Five protons and six neutrons in the 0f7/2 shell with an attraction in J = 3 pairs alone: bounds on the lowest T = 1/2 level

Five protons and six neutrons occupy one j = 7/2 orbit, a finite basis of 16 states. In MeV,
H = −n₃,
where n_J counts the pairs of angular momentum J = 0, …, 7 (isospin 1 for even J, 0 for odd). The lowest level thus has as many J = 3 pairs as its quantum numbers permit. Bound E, the lowest of the 82 levels with isospin T = 1/2 and any total spin I.

Bounds are rounded outwards (lower ones down, upper ones up). Gaps and percentages come from the printed numbers.

⟨H⟩ depends only on the mean n_J ≥ 0, so minimizing it under any conditions that every state obeys bounds E from below. There are 11·10/2 = 55 pairs, so E ≥ 55·(−1) = −55. Written as a sum over pairs, T² fixes Y = n₀ + n₂ + n₄ + n₆ at T(T + 1)/2 + 3·11·9/8 = 75/2. These sum rules give −17.50, at n₀ = 75/2 and n₃ = 35/2.

The square of the rank-k multipole operator (k = 1, …, 7) can't be negative. Recoupled into pairs, it is G_k = 11 + 2 Σ R_k(J) n_J ≥ 0, with R_k(J) = −8(−1)^J{7/2 7/2 J; 7/2 7/2 k} (a 6j symbol). The isovector one (k ≥ 1) is G′_k = 33 + 2 (Σ_(J even) − 3 Σ_(J odd)) R_k(J) n_J ≥ 0. The five holes form pairs too. In a channel of w = 2J + 1 (singlet) or 3(2J + 1) (triplet) states, reordering the operators counts h_J = n_J + w(1 − 2·11/16) ≥ 0 of them, so n₀ ≥ 9/8, n₁ ≥ 9/8, n₂ ≥ 45/8, n₃ ≥ 21/8, n₄ ≥ 81/8, n₅ ≥ 33/8, n₆ ≥ 117/8 and n₇ ≥ 45/8. The SO(5) quasi-spin Casimir gives n₀ = [(11 − v)(11 − v)/4 + t(t + 1) − 3/4]/8 at seniority v and reduced isospin t. State counting allows (v, t) = (1, 1/2), (3, 3/2), (3, 1/2) and (5, 1/2), with n₀ = 25/8, 19/8, 2 and 9/8, so n₀ ≤ 25/8.

Of these 23 inequalities the minimum violates 14. Each step imposes the violated one that raises the bound most. Only the closest runners-up are named, and bounds come from the unrounded minima.
1. Imposing n₇ ≥ 45/8 gives E ≥ −11.88, at n₀ = 75/2, n₃ = 95/8 and n₇ = 45/8. In its place, n₅ ≥ 33/8 would give −13.38, n₁ ≥ 9/8 would give −16.38 and n₂ ≥ 45/8 would give no gain.
2. Imposing n₅ ≥ 33/8 gives E ≥ −7.75, at n₀ = 75/2, n₃ = 31/4, n₅ = 33/8 and n₇ = 45/8. In its place, n₁ ≥ 9/8 would give −10.75, n₂ ≥ 45/8 would give no gain and n₄ ≥ 81/8 would give no gain.
3. Imposing n₁ ≥ 9/8 gives E ≥ −6.63, at n₀ = 75/2, n₁ = 9/8, n₃ = 53/8, n₅ = 33/8 and n₇ = 45/8. In its place, n₂ ≥ 45/8 would give no gain.
4. Imposing n₂ ≥ 45/8 gains nothing, but moves the minimum to n₀ = 255/8, n₁ = 9/8, n₂ = 45/8, n₃ = 53/8, n₅ = 33/8 and n₇ = 45/8.
5. Imposing n₄ ≥ 81/8 gains nothing, but moves the minimum to n₀ = 87/4, n₁ = 9/8, n₂ = 45/8, n₃ = 53/8, n₄ = 81/8, n₅ = 33/8 and n₇ = 45/8.
6. Imposing n₆ ≥ 117/8 gains nothing, but moves the minimum to n₀ = 57/8, n₁ = 9/8, n₂ = 45/8, n₃ = 53/8, n₄ = 81/8, n₅ = 33/8, n₆ = 117/8 and n₇ = 45/8.
7. G₁ = 11 − (126 n₀ + 118 n₁ + 102 n₂ + 78 n₃ + 46 n₄ + 6 n₅ − 42 n₆ − 98 n₇)/63 is −12.0 there. Imposing G₁ ≥ 0 gains nothing, but moves the minimum to n₀ = 37/14, n₁ = 9/8, n₂ = 45/8, n₃ = 53/8, n₄ = 81/8, n₅ = 33/8, n₆ = 535/28 and n₇ = 45/8.
8. G′₃ = 33 − (462 n₀ − 858 n₁ + 22 n₂ + 558 n₃ − 202 n₄ − 18 n₅ + 238 n₆ + 294 n₇)/231 is −2.32 there. Imposing G′₃ ≥ 0 gains nothing, but moves the minimum to n₀ ≈ 2.14, n₁ = 9/8, n₂ = 45/8, n₃ = 53/8, n₄ ≈ 11.08, n₅ = 33/8, n₆ ≈ 18.65 and n₇ = 45/8.
Now all 23 hold, and n₄ ≥ 81/8 and n₆ ≥ 117/8 are no longer tight. The linear program's multipliers give a certificate, in which no term after the first is negative in this sector. Using Σ n_J = 55,
H = −6.625 + h₇ + h₅ + h₁ + (Y − 75/2) ≥ −6.625.
Leaving out one group at a time, the linear program falls to −7.44 without the hole pairs, and can spare seniority, the G′_k, the even-rank G_k or the odd-rank G_k.

Trial states in this sector bound E from above. The one of seniority 1, with n_J ≈ 3.13, 1.46, 6.37, 3.40, 11.46, 5.35, 16.55, 7.29, gives E ≤ −3.40. The best T = 1/2 vector in 133 determinants (30 ms), with n_J ≈ 1.58, 1.39, 6.20, 5.24, 11.97, 4.67, 17.74, 6.20, gives E ≤ −5.23. The best vector's excess of 1.40 MeV over −6.63 comes from the certificate's terms (multiplier times value in the unrounded state), led by 1·0.576 for h₇ (41%), 1·0.549 for h₅ (39%) and 1·0.265 for h₁ (19%). The other 1% is rounding.

For O of the form a†a†a† (T1) or a†a†a (T2), the three-body terms of O†O + OO† ≥ 0 cancel, which leaves 37 matrix conditions on the n_J, of size ≤ 8. Another minimum of the linear program violates 15, above all T2 at rank 9/2 and isospin 1/2. That one implies 84 n₀ + 215 n₁ − 19 n₂ − 75 n₃ + 31 n₄ + 52 n₅ − 31 n₆ + 19 n₇ ≥ 0, where step 8 has −95, and this cut alone gives −6.28. With all 37, a minimum (uncertified) has n_J ≈ 1.62, 1.38, 5.96, 5.85, 11.84, 4.65, 18.08, 5.63.
conditions | E ≥ | gap | time
sum rules | −17.50 | 670% | <1 ms
linear program | −6.63 | 77% | 2 ms
+ T1 | −6.63 | 77% | 20 ms
+ T2 | −5.85 | 34% | 40 ms
Gaps to the upper bound are shares of the 1.83 MeV of binding below −3.40, the mean energy of all T = 1/2 states. So −5.85 ≤ E ≤ −5.23 MeV, with the lower bound from the T2 row, whose own certificate isn't printed.

For 11 nucleons, each isospin has its own value of Y, and so its own two lower bounds and upper bound:
T | levels | linear program | + T1, T2 | E ≤
1/2 | 82 | −6.63 | −5.85 | −5.23
3/2 | 45 | −5.13 | −5.09 | −4.37
5/2 | 6 | −2.63 | −2.63 | −2.62
This proves that T = 1/2 lies lowest, by at least 0.14 MeV.